Weighted clusters for the spin-1/2 Heisenberg model in a field on the J₁–J₂ face-centred cubic lattice, J = (1, 0.4), h = 3.5

Spins 1/2 sit on the infinite J₁–J₂ face-centred cubic lattice. Its 3D cell has one site (A), and A(1,0,0) is A shifted by (1,0,0) cells. Each cell's nine bonds form two symmetry classes:
class 1, J₁ = 1: A–A(1,0,0), A–A(0,1,0), A–A(0,0,1), A–A(1,−1,0), A–A(1,0,1), A–A(0,1,1) (first neighbours, making a connected net)
class 2, J₂ = 0.4: A–A(1,1,1), A–A(1,−1,1), A–A(1,−1,−1) (second neighbours, making separate nets)
H = Σ J Sᵢ·Sⱼ − h Σ Sᶻᵢ counts each bond once, with h = 3.5 and ħ = 1. Bound the ground-state energy per site, e.

Bounds are rounded outwards (lower ones down, upper ones up), and a tiny safety margin can shift even round values. Unless stated otherwise, gaps and percentages come from the printed numbers.

Let c₁, c₂ be the means of ⟨S·S⟩ over each class and m that of ⟨Sᶻ⟩ over the sites. Then e = 6c₁ + 1.2 c₂ − 3.5 m. Let each bond take the field (35/144)|J| from each end. One bond splits by its total Sᶻ, with levels −0.75, 0.25, 1/144, 71/144 in class 1; −0.3, 0.1, 1/360, 71/360 in class 2. Term by term, e ≥ −6 × 0.75 − 3 × 0.3 = −5.4000.

Any state bounds e from above. These repeat a unit along the given cell vectors, perhaps with commuting or disjoint gates on top, so that interval arithmetic can evaluate them on the infinite lattice.
optimized unit | repeated by | e ≤
four unentangled spins | (1,1,1) (1,0,2) (1,−1,−1) | −0.7480
four spins with 36 commuting gates exp(−iθSᶻSᶻ), one a bond, in local axes | (1,1,1) (1,0,2) (1,−1,−1) | −0.8767
one 15-site cluster | (2,1,2) (2,−2,−1) (1,1,−1) | −0.8391
one 15-site cluster joined by three 4-site and one 3-site gate | (2,1,2) (2,−2,−1) (1,1,−1) | −0.8761

For Anderson's cluster bound, spread one cell's total couplings, 6 for c₁, 1.2 for c₂ and −3.5 for m, over the matching terms in a cluster, to make an operator W. Averaged over its symmetry copies, ⟨W⟩ = e in the ground state, so e ≥ λ for its lowest eigenvalue λ. The weights can be tuned, and other terms added with weights that cancel over equivalent places, since neither changes that average. These are six of 50 clusters tried with tuned weights, each the best trade-off of bound and simplicity in its size range, except V, picked as a weaker contrast:
I, a 5-site simplex: A, A(1,0,0), A(0,0,−1), A(1,−1,0), A(0,−1,−1)
II, a class-1 tetrahedron with three of its 36 neighbours: A, A(1,0,0), A(0,1,0), A(0,0,−1), A(−1,1,0), A(−1,0,−1), A(−1,1,−1)
III, a class-1 triangle with six of its 31 neighbours: A, A(1,0,0), A(0,0,−1), A(1,−1,0), A(0,−1,−1), A(1,−1,−1), A(1,0,1), A(1,0,−1), A(−1,0,−1)
IV, a tetrahedron with eight of its 36 neighbours: A, A(1,0,0), A(0,0,−1), A(0,−1,−1), A(1,−1,0), A(1,−1,−1), A(0,1,0), A(−1,0,−1), A(−1,1,0), A(−1,1,−1), A(2,−1,0), A(1,−2,−1)
V, a class-2 square with eight of its 49 neighbours: A, A(1,1,1), A(2,0,0), A(1,−1,−1), A(0,1,0), A(0,0,−1), A(1,1,0), A(1,−1,0), A(1,0,1), A(1,0,−1), A(2,−1,0), A(2,0,1)
VI, a tetrahedron with ten of its 36 neighbours: A, A(1,0,0), A(0,0,−1), A(0,−1,−1), A(1,−1,0), A(1,−1,−1), A(0,1,0), A(−1,0,−1), A(−1,1,0), A(−1,1,−1), A(0,−1,0), A(1,0,1), A(1,0,−1), A(0,−1,−2)

The table has certified lower bounds on e, with the number of free weights in brackets. The gap is from a row's best bound to the best trial state's energy, relative to that energy's magnitude, 0.8767.
cluster | sites | bonds by class | equal weights | tuned weights | added pair terms | added three-site terms | gap | seconds
I | 5 | 8+2 | −1.5501 | −1.4601 (2) | −1.4449 (4) | −1.4301 (8) | 63% | 0.2
II | 7 | 15+3 | −1.4501 | −1.2031 (5) | −1.1993 (11) | −1.1769 (28) | 34% | 0.6
III | 9 | 21+3 | −1.6988 | −1.1752 (6) | −1.1711 (16) | −1.1545 (57) | 32% | 3
IV | 12 | 31+7 | −1.3933 | −1.1360 (20) | −1.1269 (60) | −1.1071 (257)* | 26% | 53
V | 12 | 24+12 | −1.5275 | none free | none free | none free | 74% | 0.6
VI | 14 | 37+12 | −1.3735 | −1.1032 (22) | −1.0973 (74) | not run | 25% | 39
A * marks a search that stopped early. On VI, tuned weights close 54% of the gap from −1.3735 and added pair terms 1.2%. The 9 sites of III beat the 12 of V by 0.373.

Number the sites of III from 1 to 9. Each row's terms share its weight evenly.
for | terms | equal weight | mean in a ground state of that W | tuned weight
c₁ | 1–2, 1–3, 2–3 | 6/7 | −0.002 | 1.39
c₁ | 1–4, 1–5, 2–4, 2–6, 3–5, 3–6 | 12/7 | −0.019 | 2.607
c₁ | 1–7, 1–9, 2–7, 2–8, 3–8, 3–9 | 12/7 | −0.224 | 0.589
c₁ | 4–5, 4–6, 5–6 | 6/7 | 0.041 | 1.14
c₁ | 4–7, 5–9, 6–8 | 6/7 | 0.014 | 0.274
c₂ | 1–6, 2–5, 3–4 | 1.2 | −0.621 | 1.2
m | 1, 2, 3 | −7/6 | −0.129 | −1.804
m | 4, 5, 6 | −7/6 | 0.218 | −1.494
m | 7, 8, 9 | −7/6 | 0.411 | −0.202
Equal weights let m be −0.129 on site 1 but 0.411 on the equivalent site 7. Tuning gives these two terms the weights −0.60 and −0.067, and both means become 0.157 in a mixture of the tuned W's lowest states. For total Sᶻ = −1/2, 1/2, 3/2, 5/2, 7/2, W's lowest levels are −1.1517, −1.1752, −1.1753, −1.1523, −0.7822, and no other sector goes below the least of them. With these rounded weights, interval Cholesky factorization proves W ≥ −1.1753, so e ≥ −1.1753. The table's −1.1752 comes from a separate certificate, with the weights tuned to seven decimals.

That optimum still tells apart operators that the lattice makes equivalent. Added terms equalize the sets (a) and (b) in turn, each the best of up to four tried, using five of the ten further free weights.
set | added terms | mean just before its turn | weight
(a) | Sᶻ₁Sᶻ₂, Sᶻ₁Sᶻ₃, Sᶻ₂Sᶻ₃ | −0.025 | 0.371
(a) | Sᶻ₁Sᶻ₄, Sᶻ₃Sᶻ₆, Sᶻ₂Sᶻ₄, Sᶻ₁Sᶻ₅, Sᶻ₃Sᶻ₅, Sᶻ₂Sᶻ₆ | −0.004 | 0.033
(a) | Sᶻ₁Sᶻ₇, Sᶻ₂Sᶻ₇, Sᶻ₃Sᶻ₈, Sᶻ₂Sᶻ₈, Sᶻ₁Sᶻ₉, Sᶻ₃Sᶻ₉ | −0.032 | −0.068
(a) | Sᶻ₄Sᶻ₅, Sᶻ₅Sᶻ₆, Sᶻ₄Sᶻ₆ | −0.033 | −0.259
(a) | Sᶻ₄Sᶻ₇, Sᶻ₆Sᶻ₈, Sᶻ₅Sᶻ₉ | −0.064 | −0.077
(b) | SˣSˣ + SʸSʸ on 1–8, 2–9, 3–7 | 0.042 | −0.023
(b) | SˣSˣ + SʸSʸ on 4–8, 4–9, 5–7, 5–8, 6–7, 6–9 | 0.075 | 0.023
The nine earlier weights are now 1.231, 2.596, 0.622, 1.242, 0.309, 1.2, −1.84, −1.469, −0.191. With this rounding, W ≥ −1.1713, so e ≥ −1.1713, a gain of 0.004. With unrounded weights, the two steps bring 91% and 9% of the gain. The table's −1.1711 comes from a separate certificate, with all 16 free weights tuned to seven decimals.

The best lower bound is the table's entry for VI with added pair terms, whose certificate isn't printed. So −1.0973 ≤ e ≤ −0.8767, which is 0.1287 to 0.3493 below the unentangled state's −0.7480.
uncertified mean | optimum of cluster VI | best trial state | difference × coefficient in e
c₁ | −0.0932 | −0.0657 | 0.1650
c₂ | −0.0033 | 0.0972 | 0.1206
m | 0.1527 | 0.1712 | −0.0648
The last column adds up to 0.2208, which differs from cluster VI's gap of 0.2206 owing to rounding.

Retuning cluster IV, without added terms, at other values of h gives these bounds, beside its uncertified means:
h | e ≥ | c₁ | c₂ | m
0.5 | −0.9135 | −0.15 | −0.01 | 0.02
1.5 | −0.9431 | −0.15 | 0.02 | 0.05
2.5 | −1.0120 | −0.14 | 0.02 | 0.09
4.5 | −1.3108 | −0.08 | −0.01 | 0.18
5.5 | −1.5151 | −0.04 | 0.10 | 0.25
7.5 | −2.1252 | 0.05 | 0.11 | 0.34
Used as a trial state at another h, the original ground state has energy e + (−m)(h − 3.5), which can't be below that row's bound. Since e ≤ −0.8767, h = 7.5 gives m ≤ (−2.1252 + 0.8767)/(−4) ≤ 0.313 and h = 0.5 gives m ≥ (−0.9135 + 0.8767)/3 ≥ −0.013.